One electron on the bare nuclei of C₃H₃NOS (SMILES Sc1ncco1)

The 9 nuclei of C₃H₃NOS are fixed by this idealized Z-matrix, in bohr and degrees:
S1
C2 S1 3.3
N3 C2 2.5 S1 123
C4 N3 2.6 C2 104 S1 180
C5 C4 2.6 N3 110 C2 0
O6 C5 2.55 C4 108 N3 0
H7 S1 2.55 C2 96 N3 0
H8 C4 2.05 N3 122 C2 180
H9 C5 2.05 C4 135 N3 180
One nonrelativistic electron in ℝ³ has H = −½Δ − Σ Zᵢ/rᵢ in atomic units. We enclose the deepest levels of this ion, C₃H₃NOS⁵¹⁺.

Bounds are rounded outwards (lower ones down, upper ones up). Percentages come from the printed numbers.

Near a nucleus Z, the other 8 attract by Φ + U₁ + U₂ + …, where the multipole Uₗ has the angular mean square (Mₗrˡ)²/(2l+1), so M₁ is the field. Its 1s level should be near e = −Z²/2 − Φ. Distances are shown rounded, but all sums use them unrounded.
S1: Φ = 6/3.3 + 7/5.11 + 6/7.23 + 6/7.29 + 8/5.23 + 1/2.55 + 1/9.08 + 1/9.07 ≈ 6.983, so e ≈ −134.983. The fields, 0.55 from C2, 0.29 from O6, 0.27 from N3, 0.15 from H7 and 4 more, combine to M₁ = 1.30; M₂ = 0.260 and M₃ = 0.073.
O6: Φ = 16/5.23 + 6/2.62 + 7/4.28 + 6/4.17 + 6/2.55 + 1/6.89 + 1/6.16 + 1/3.93 ≈ 11.341, so e ≈ −43.341. The fields, 0.92 from C5, 0.87 from C2, 0.58 from S1, 0.38 from N3 and 4 more, combine to M₁ = 1.97; M₂ = 0.521 and M₃ = 0.224.

Cutting space into disjoint balls and their exterior, with Neumann conditions, lowers every level. For a nucleus alone in a ball of radius d, the slopes of hydrogen's regular s and p solutions at Zd give floors, in units of Z²: S (d = 0.9) has its first two levels above −0.501×256 and −0.127×256; O (d = 0.7) has its first two levels above −0.503×64 and −0.181×64; N (d = 0.7) has no level under −0.508×49; C (d = 0.7) has no level under −0.522×36; H (d = 0.6) has no level under −2.557. In S1's ball the others attract by at most Σ Z/(distance − 0.9) ≈ 6/2.4 + 7/4.21 + 6/6.33 + 6/6.39 + 8/4.33 + 1/1.65 + 1/8.18 + 1/8.17, which rounds up to 8.8. The exterior's potential is harmonic, so it is lowest on some ball's surface. For each ball, here are that attraction, the floors under its first two levels, and the floor under the potential on its surface.
ball | others | first | second | surface
S1 | 8.8 | −137.1 | −41.4 | −26.6
C2 | 18.5 | −37.3 | – | −27.1
N3 | 14.8 | −39.7 | – | −24.8
C4 | 14.6 | −33.4 | – | −23.2
C5 | 14.9 | −33.7 | – | −23.5
O6 | 14.3 | −46.5 | −25.9 | −25.8
H7 (the worst H) | 14.6 | −17.2 | – | −16.3
So at most 2 levels lie under ρ = −41.4, set by S1's second level, and the ground energy is at least −137.1, against −1352 for the united atom. The balls tried give no ρ a full hartree above the 1s levels of C and N, so those aren't enclosed.

With that count, Temple's lower bound lies about σ²/(−41.4 − e) under the energy of a trial function with variance σ². A plain 1s has σ² ≈ M₁²/Z² + 9M₂²/2Z⁴ + 45M₃²/Z⁶. The factor 1 + Σ Uₗ(1/(lZ²) + r/((l+1)Z)), over l ≤ L, cancels those multipoles and gains about 9M₁²/4Z⁴ + 15M₂²/2Z⁶ + 525M₃²/8Z⁸.
S1: σ² ≈ 1.30²/256 + 0.260²/14564 + 0.073²/372827 ≈ 0.0066, and with every remainder bounded it is at most 0.0067, costing 0.0067/93.6 = 7.2×10⁻⁵. Polarizing gains 5.8×10⁻⁵ + 3.0×10⁻⁸ + 8.1×10⁻¹¹, and leaves σ² ≤ 5.1×10⁻⁶, 4.1×10⁻⁸, 2.5×10⁻⁸ for L = 1, 2, 3.
O6: σ² ≈ 1.97²/64 + 0.521²/910 + 0.224²/5825 ≈ 0.061, and with every remainder bounded it is at most 0.061, costing 0.061/1.94 = 0.031. Polarizing gains 0.0021 + 7.8×10⁻⁶ + 2.0×10⁻⁷, and leaves σ² ≤ 0.00039, 4.5×10⁻⁵, 3.4×10⁻⁵ for L = 1, 2, 3.

Lehmann's method treats the 2 functions together: if (H−λ)(H−ρ) is negative on the span of m of them, m levels lie between λ and ρ. Terms between sites are bounded by Cauchy–Schwarz. This and Ritz's upper bounds take 0.2 s of interval arithmetic. The table has each level's enclosure without polarization, its widths before rounding as L grows, and the best enclosure.
level | near | L=0 | widths at L=1, 2, 3 | best | width/Φ
1 | S1 | [−134.982803, −134.982731] | 5×10⁻⁸, 4×10⁻¹⁰, 2×10⁻¹⁰ | [−134.982789910, −134.982789909] | 1×10⁻⁸%
2 | O6 | [−43.373, −43.340] | 0.0002, 2×10⁻⁵, 2×10⁻⁵ | [−43.34272, −43.34270] | 0.0002%

To more digits O6's e is in [−43.3405696, −43.3405695], so level 2 lies between 0.00213 and 0.00216 below it. The balls' −137.1 was 1.6% too low.